The ground-state spin of Ni₇Cr as an 8-site fragment of the face-centred cubic lattice

Sites 1, 2, 3, 4, 6, 7, 8 are Ni²⁺ (s = 1); site 5 is Cr³⁺ (s = 3/2). H = Σ J Sᵢ·Sⱼ over 13 bonds (model values, cm⁻¹):
J = 16 on 4–5, 5–6, 5–7
J = 12 on 4–6, 4–7, 6–7
J = 8 on 1–2, 1–5, 2–5, 3–4, 3–6, 6–8, 7–8
Without diagonalizing, which total spin from 1/2 to 17/2 has the least energy E(S)? M is the total Sᶻ.

Bounds are rounded outwards (lower ones down, upper ones up) unless marked “about”. Differences and the percentage come from the printed bounds.

Lieb–Mattis fails on the loop 1–2–5–1, with its 3 antiferromagnetic bonds. A best collinear state turns 3, 5, 8 down and frustrates 1–2, 4–6, 4–7, 6–7, for an energy −172 + 2×44 = −84 and |M| = 3/2.

S(A) sums the spins on the sites A, and a ⊗ b → c gives the sizes of two spins and of their sum. In a coupled state Sᵢ acts as gᵢS(A) (projection theorem), with g = 1 at first. Joining A to B adds the energy K times the product S(A)·S(B), where K = Σ J gᵢgⱼ over the bonds between them:
  Align S(3,5) to 5/2: g = 2/5 for s = 1 and 3/5 for s = 3/2.
  S₁ with S₂, 1 ⊗ 1 → 1: product (2 − 2 − 2)/2 = −1, K = 8, energy −8; g scales by 1/2 and 1/2.
  S(3,5) with S₄, 5/2 ⊗ 1 → 3/2: product (3.75 − 8.75 − 2)/2 = −3.5, K = 8×(2/5) + 16×(3/5) = 12.8, energy −44.8; g scales by (8.75 − 3.5)/3.75 = 7/5 and −2/5.
  S(3,4,5) with S₈, 3/2 ⊗ 1 → 5/2: product (8.75 − 3.75 − 2)/2 = 1.5, K = 0, energy 0; g scales by (3.75 + 1.5)/8.75 = 3/5 and 2/5.
  S(3,4,5,8) with S₆, 5/2 ⊗ 1 → 3/2: product (3.75 − 8.75 − 2)/2 = −3.5, K = 8×(42/125) + 12×(−6/25) + 16×(63/125) + 8×(2/5) = 11.072, energy −38.752; g scales by (8.75 − 3.5)/3.75 = 7/5 and −2/5.
  S(1,2) with S₇, 1 ⊗ 1 → 2: product (6 − 2 − 2)/2 = 1, K = 0, energy 0; g scales by 1/2 and 1/2.
  S(1,2,7) with S(3,4,5,6,8), 2 ⊗ 3/2 → 1/2: product (0.75 − 6 − 3.75)/2 = −4.5, K = 2×8×(1/4)×(441/625) + 12×(−42/125)×(1/2) + 16×(1/2)×(441/625) + 12×(−2/5)×(1/2) + 8×(1/2)×(14/25) = 6.2912, energy −28.3104.
So min E ≤ −8 − 44.8 − 38.752 − 28.3104 = −119.8624, with S = 1/2. A matrix-product state certifies E(1/2) ≤ −124.01. Any sector with a lower bound above that is out.

Split H − 32M into solvable pieces, whose minima add up to a lower bound. M′ is a piece's own M:
  8 S₃·S₄ − 16M′ is least at 1 ⊗ 1 → 1: 8×(−1) − 16×1 = −24; likewise S₇·S₈
  4 S₅·S(4,6,7) is least at 3/2 ⊗ 3 → 3/2: 4×(−6) = −24
  8 S₆·S(3,8) − 16M′ is least at 1 ⊗ 2 → 1: 8×(−3) − 16×1 = −40
  4 S(1,2,5)² − 16M′ is least at spin 3/2: 4×3.75 − 16×(3/2) = −9
  6 S(4,5,6,7)² − 16M′ is least at spin 1/2: 6×0.75 − 16×(1/2) = −3.5
Bonds in several pieces get their full J: 12 + 4 = 16 on 4–5, 5–6 (and bonds equivalent by symmetry). The pieces' fields total 16 on 1, 2; 2×16 = 32 on 3…8. The field missing on single spins costs at most 2×16×1 = 32. Subtract the squares' s(s+1) terms, 89.5. The sum is −2×24 − 24 − 40 − 9 − 3.5 − 32 − 89.5 = −246, so at M = S, E(S) ≥ −246 + 32S. That reaches −124.01 at S ≈ 3.81, and excludes S ≥ 9/2.

A moment bound minimizes ⟨H⟩ requiring only ⟨O†O⟩ ≥ 0 for spin polynomials O of a given degree (at degree 3, scalars and vectors on connected sites), and that S² acts as S(S+1) in the moments used. Optimality adds two facts about a sector's lowest state: ⟨[H, Sᵢ·Sⱼ×Sₖ]⟩ = 0, and ⟨[O, [H, O]]⟩ ≥ 0 for O = Σ c Sᵢ·Sⱼ. Certified bounds on E(S) (costs are for S = 1/2), with a dash where one wasn't run:
S | multiplets | degree 1 (14 moments, <0.1 s) ≥ | degree 2 (168, 0.1 s) ≥ | + optimality (168, 0.3 s) ≥ | + degree 3 (672, 1 s) ≥ | trial ≤
1/2 | 196 | −162.36 | −126.16 | −125.83 | −124.11 | −124.01
3/2 | 316 | −158.14 | −122.01 | −121.38 | −118.89 | −117.91
5/2 | 329 | −150.62 | −113.72 | – | – | –
7/2 | 259 | −139.69 | −100.49 | – | – | –
The spins not listed are already excluded.

Degree 1 removes none; degree 2 removes S = 3/2, 5/2 and 7/2. E(1/2) is enclosed to 0.1 cm⁻¹ (0.081% of 124.01). So the ground state has S = 1/2, and not the collinear 3/2. The lowest level of another spin lies between −118.89 + 124.01 = 5.12 and −117.91 + 124.11 = 6.2 cm⁻¹ higher. In H − hM, no higher spin crosses before h = 5.12 cm⁻¹, about 5.5 T at g = 2 (0.9337 cm⁻¹ per tesla).

Uncertified, symmetrized ⟨Sᵢ·Sⱼ⟩ at S = 1/2 in the last relaxation (trial state in brackets), for one bond of each symmetry class: −1.00 (−1.00) on 1–2, −0.87 (−0.87) on 1–5, −1.58 (−1.60) on 3–4, −1.12 (−1.11) on 3–6, −1.60 (−1.63) on 4–5, 0.79 (0.81) on 4–6, 0.29 (0.34) on 4–7, −1.89 (−1.90) on 5–6.